Handy–Bessis bounds for the potential 1/r + 0.25r − 0.25r² + 0.25r³ (three dimensions, ℓ = 3)

A particle in three dimensions has H = ½p² + V(r), with V = 1/r + 0.25r − 0.25r² + 0.25r³ and ħ = m = 1. Its angular momentum is ℓ = 3. Bound the lowest level of this sector, E₀.

Bounds, including derived ones, are rounded outwards (lower ones down, upper ones up). Widths and widening factors come from the printed numbers.

The reduced radial function u obeys −0.5u″ + Uu = Eu, with U = 6r⁻² + r⁻¹ + 0.25r − 0.25r² + 0.25r³, and vanishes at the origin like r⁴. The lowest state has no node, so μₜ = ∫rᵗ Gu dr, with G = r⁴, are the moments of a positive measure. For a test function Gh, (H − E)Gh = GR with
  R = −0.5h″ − 4r⁻¹h′ + (0.25r³ − 0.25r² + 0.25r + r⁻¹ − E)h.
At E = E₀, ∫GRu dr = 0. Taking h = rᵗ gives
  0.25μₜ₊₃ − 0.25μₜ₊₂ + 0.25μₜ₊₁ − Eμₜ + μₜ₋₁ − 0.5t(t + 7)μₜ₋₂ = 0
With μ₀ = 1, in terms of E, μ₁, μ₋₁ and μ₂,
  μ₃ = 4E − μ₁ − 4μ₋₁ + μ₂
  μ₄ = −4 + 4E − μ₁ + 4Eμ₁ + 12μ₋₁
  μ₅ = 32 − 4μ₁ + 4Eμ₁ + 16μ₋₁ − μ₂ + 4Eμ₂
  μ₆ = 36 − 4E + 16E² + 57μ₁ − 4Eμ₁ + 4μ₋₁ − 16Eμ₋₁ − 5μ₂ + 8Eμ₂

Their Hankel matrix must be positive, also when weighted by r⁻¹. For instance,
  μ₁μ₃ − μ₂² = 4Eμ₁ − μ₁² + μ₁μ₂ − 4μ₁μ₋₁ − μ₂² ≥ 0
  μ₂μ₄ − μ₃² = −16E² + 8Eμ₁ − 4μ₂ − 4Eμ₂ + 32Eμ₋₁ − μ₁² + μ₁μ₂ + 4Eμ₁μ₂ − 8μ₁μ₋₁ − μ₂² + 20μ₂μ₋₁ − 16μ₋₁² ≥ 0
Where that fails, some h has R > 0, which the integral above forbids at E₀. At E = 4.5,
  h = r⁵ − 10r⁴ + 14r³ + 163r² − 692r + 802.4
  h′ = 5r⁴ − 40r³ + 42r² + 326r − 692
  h″ = 20r³ − 120r² + 84r + 326
  R = 0.25r⁸ − 2.75r⁷ + 6.25r⁶ + 30.25r⁵ − 164.25r⁴ + 311.35r³ − 873.1r² + 3267.6r − 5769.8 + 3570.4r⁻¹
R is positive for r > 0, with minimum 0.23 at r ≈ 2.90. As h > 0 too, the local energy E + R/h exceeds E, and E₀ > 4.5 (Barta).
At E = 4.77,
  h = r⁷ + 200r⁶ − 4000r⁵ + 31000r⁴ − 120100r³ + 235900r² − 195630r + 19080
  h′ = 7r⁶ + 1200r⁵ − 20000r⁴ + 124000r³ − 360300r² + 471800r − 195630
  h″ = 42r⁵ + 6000r⁴ − 80000r³ + 372000r² − 720600r + 471800
  R = 0.25r¹⁰ + 49.75r⁹ − 1049.75r⁸ + 8795.23r⁷ − 39728r⁶ + 115981r⁵ − 297577.5r⁴ + 836529.5r³ − 1981020.5r² + 2975325.1r − 2409741.6 + 801600r⁻¹
R is positive for r > 0, with minimum 3.8 at r ≈ 3.37. Here h changes sign at r ≈ 0.112 and 3.47. Kept only where h < 0, so that hR < 0, the test function is a trial state of energy below E, so E₀ < 4.77.
The table has the best bounds found as more moments are used, each with an exactly checked h. Diagonalization guides the search for E. The interval's width is relative to the first excitation energy in this sector, E₁ − E₀ ≈ 2.52.

moments up to | matrix size | E₀ | width | seconds
r⁴ | 3 | ≥ 1.1 | — | 0.02
r⁶ | 4 | ≥ 3.8 | — | 0.03
r⁸ | 5 | [4.53, 6.9] | 0.94 | 0.05
r¹⁰ | 6 | [4.58, 4.750] | 0.067 | 0.04
r¹² | 7 | [4.685, 4.717] | 0.013 | 0.04
r¹⁴ | 8 | [4.7006, 4.709] | 0.0033 | 0.05
r¹⁶ | 9 | [4.7007, 4.70239] | 6.7×10⁻⁴ | 0.08
r²⁰ | 11 | [4.702085, 4.702124] | 1.5×10⁻⁵ | 0.1
r²⁴ | 13 | [4.70211112, 4.7021125] | 5.5×10⁻⁷ | 0.2
r²⁸ | 15 | [4.70211140, 4.70211146] | 2.4×10⁻⁸ | 0.3

With moments up to r¹⁰: leaving out the matrix weighted by r⁻¹ widens the interval to [4.58, 4.84], by a factor of 1.5. Any positive factor may multiply both the measure and the test function, which changes the recursion. With moments up to r¹⁰, and factors scaled to the diagonalized state's size:

factor | E₀ | width
exp(−r) | [4.678, 4.77] | 0.037
exp(−2r) | [4.663, 4.723] | 0.024
exp(−6r) | [4.654, 5.09] | 0.17
exp(−0.2r²) | [4.693, 4.715] | 0.0087
exp(−0.5r²) | [4.7004, 4.70233] | 7.7×10⁻⁴
exp(−1.4r²) | [−107.4, 5.08] | 45

With the factor exp(−0.5r²),
  R = −0.5h″ + (r − 4r⁻¹)h′ + (0.25r³ − 0.75r² + 0.25r + 4.5 + r⁻¹ − E)h
  0.25μₜ₊₃ − 0.75μₜ₊₂ + 0.25μₜ₊₁ + [0.5(2t + 9) − E]μₜ + μₜ₋₁ − 0.5t(t + 7)μₜ₋₂ = 0
At E = 4.7,
  h = r⁵ − 7r⁴ + 11.2r³ − 5r² + 21.46r + 96.3
  h′ = 5r⁴ − 28r³ + 33.6r² − 10r + 21.46
  h″ = 20r³ − 84r² + 67.2r − 10
  R = 0.25r⁸ − 2.5r⁷ + 8.3r⁶ − 6.6r⁵ − 13.685r⁴ + 1.09r³ + 89.34r² − 131.757r + 47.2 + 10.46r⁻¹
R is positive for r > 0, with minimum 0.021 at r ≈ 2.11. Also h > 0, so E₀ > 4.7.
At E = 4.74,
  h = r³ + 10r² − 48r − 23
  h′ = 3r² + 20r − 48
  h″ = 6r + 20
  R = 0.25r⁶ + 1.75r⁵ − 19.25r⁴ + 35.51r³ + 23.85r² − 47.23r − 132.48 + 169r⁻¹
R is positive for r > 0, with minimum 0.13 at r ≈ 1.72. Here h changes sign at r ≈ 3.88, so E₀ < 4.74.

moments up to | E₀ with this factor | width | seconds
r⁴ | ≥ 4.49 | — | 0.02
r⁶ | [4.54, 4.729] | 0.075 | 0.03
r⁸ | [4.7004, 4.723] | 0.0090 | 0.05
r¹⁰ | [4.7004, 4.70233] | 7.7×10⁻⁴ | 0.05
r¹² | [4.702078, 4.70225] | 6.8×10⁻⁵ | 0.07
r¹⁴ | [4.702102, 4.7021164] | 5.7×10⁻⁶ | 0.07
r¹⁶ | [4.7021107, 4.70211185] | 4.6×10⁻⁷ | 0.09
r²⁰ | [4.70211141, 4.70211143] | 7.9×10⁻⁹ | 0.1

Let E* be the lowest level for ℓ = 4. With test functions r⁵ exp(−0.5r²) h,
  R = −0.5h″ + (r − 5r⁻¹)h′ + (0.25r³ − 0.75r² + 0.25r + 5.5 + r⁻¹ − E)h
  0.25μₜ₊₃ − 0.75μₜ₊₂ + 0.25μₜ₊₁ + [0.5(2t + 11) − E]μₜ + μₜ₋₁ − 0.5t(t + 9)μₜ₋₂ = 0
  μ₃ = −22 + 4E − μ₁ − 4μ₋₁ + 3μ₂
  μ₄ = −70 + 12E − 29μ₁ + 4Eμ₁ + 8μ₋₁ + 8μ₂
  μ₅ = −144 + 32E − 90μ₁ + 12Eμ₁ + 28μ₋₁ − 9μ₂ + 4Eμ₂
At E = 5.761,
  h = r⁵ − 48r³ + 140r² − 111r + 363
  h′ = 5r⁴ − 144r² + 280r − 111
  h″ = 20r³ − 288r + 280
  R = 0.25r⁸ − 0.75r⁷ − 11.75r⁶ + 75.739r⁵ − 143.75r⁴ + 42.528r³ − 104.54r² + 1012.721r − 1745.743 + 918r⁻¹
R is positive for r > 0, with minimum 0.15 at r ≈ 2.24. Also h > 0, so E* > 5.761.
At E = 5.81,
  h = r³ + 50r² − 175r − 120
  h′ = 3r² + 100r − 175
  h″ = 6r + 100
  R = 0.25r⁶ + 11.75r⁵ − 81r⁴ + 116.44r³ + 131.75r² − 118.75r − 687.8 + 755r⁻¹
R is positive for r > 0, with minimum 1.7 at r ≈ 2.72. Here h changes sign at r ≈ 3.83, so E* < 5.81.
Moments up to r²⁰ put E* in [5.76503640, 5.76503642], and E* − E₀ in [1.06292497, 1.06292501].